Casimir bounds for Cr₇Ni as an 8-site fragment of the simple cubic lattice

Sites 1, 2, 3, 5, 6, 7, 8 are Cr³⁺ (s = 3/2); site 4 is Ni²⁺ (s = 1). H = Σ J Sᵢ·Sⱼ over 9 bonds (model values, cm⁻¹):
J = 20 on 1–4, 2–4, 3–4, 4–6, 4–8
J = 12 on 3–5, 3–7, 5–6, 7–8
Bound E₀, the lowest of its 49,152 energies, by splitting H into solvable pieces.

Bounds are rounded outwards (lower ones down, upper ones up). Gaps, the slack and its shares come from the printed numbers.

If H is a sum of pieces, E₀ is at least the sum of their lowest eigenvalues. S(A) sums the spins on the sites A, so S(A)² = Σ s(s+1) + 2Σ Sᵢ·Sⱼ. Two such spins of sizes a and b, coupled to c (written a ⊗ b → c), have S(A)·S(B) = [c(c+1) − a(a+1) − b(b+1)]/2. Images are under the 4 symmetries generated by (5 7)(6 8) and (1 2).

Minimizing each bond, E₀ ≥ −5×20×1×(3/2 + 1) − 4×12×(3/2)×(3/2 + 1) = −430. That would need S₄·S(1,2,3,6,8) = −5×2.5 = −12.5, below its minimum −8.5.

A star is a site with some of its neighbours. A linear program shares the couplings among stars:
  20 S₄·S(1,2,3,6,8) ≥ −20×1×(15/2 + 1) = −170
  12 S₅·S(3,6) ≥ −12×(3/2)×(3 + 1) = −72; likewise S₇·S(3,8)
So E₀ ≥ −170 − 2×72 = −314. Bicliques such as S(3,6)·S(4,5) gain nothing.

Any state's mean energy bounds E₀ from above. A collinear state with 4, 5, 7 down satisfies every bond and gives −5×30 − 4×27 = −258. In a coupled state Sᵢ acts as gᵢS(A) (projection theorem), with g = 1 at first. Joining A to B adds the energy K times the product S(A)·S(B), where K = Σ J gᵢgⱼ over the bonds between them:
  Align S(1,2,3,8) to 6: g = 1/4.
  Align S(4,5) to 5/2: g = 2/5 for s = 1 and 3/5 for s = 3/2.
  S(1,2,3,8) with S₇, 6 ⊗ 3/2 → 9/2: product (24.75 − 42 − 3.75)/2 = −10.5, K = 2×12×(1/4) = 6, energy −63; g scales by (42 − 10.5)/24.75 = 14/11 and −3/11.
  S(1,2,3,7,8) with S₆, 9/2 ⊗ 3/2 → 6: product (42 − 24.75 − 3.75)/2 = 6.75, K = 0, energy 0; g scales by (24.75 + 6.75)/42 = 3/4 and 1/4.
  S(1,2,3,6,7,8) with S(4,5), 6 ⊗ 5/2 → 7/2: product (15.75 − 42 − 8.75)/2 = −17.5, K = 4×20×(21/88)×(2/5) + 12×(21/88)×(3/5) + 20×(1/4)×(2/5) + 12×(1/4)×(3/5) = 1447/110, energy −10129/44.
So E₀ ≤ −63 − 10129/44 = −12901/44, with S = 7/2.

method | certified E₀ | relative gap to −303.19
9 bonds | ≥ −430.00 | 42%
+ 34 stars | ≥ −314.00 | 3.6%
+ 2 bicliques | ≥ −314.00 | 3.6%
+ mixtures of S(A)², S(B)², S(A)·S(B) (0.1 s) | ≥ −314.00 | 3.6%
SDP, ⟨O†O⟩ ≥ 0 for O linear in the spins (14 moments, <0.1 s) | ≥ −453.87 | 50%
SDP, O quadratic (168 moments, 0.1 s) | ≥ −303.84 | 0.21%
collinear | ≤ −258.00 | 15%
coupled | ≤ −293.20 | 3.3%
diagonalization (blocks ≤ 1190, 2 s) | −303.20 to −303.19 | 0

Uncertified ⟨Sᵢ·Sⱼ⟩, averaged over images, in the ground state (coupled state in brackets): −1.69 (−1.67) on 1–4, −1.62 (−1.67) on 3–4, −2.73 (−2.57) on 3–5, −1.65 (−1.71) on 4–6, −2.99 (−2.63) on 5–6. The last split's slack, −303.19 + 314 = 10.81, divides among its pieces by how far their means in that state (from unrounded correlations) exceed their minima:
piece | mean | minimum | share with images
12 S₅·S(3,6) | −68.6 | −72 | 63%
20 S₄·S(1,2,3,6,8) | −166.0 | −170 | 37%

Diagonalization finds S = 7/2 for the ground state. It puts other total spins, led by 5/2, above −284.15, so at least 19.04 cm⁻¹ higher.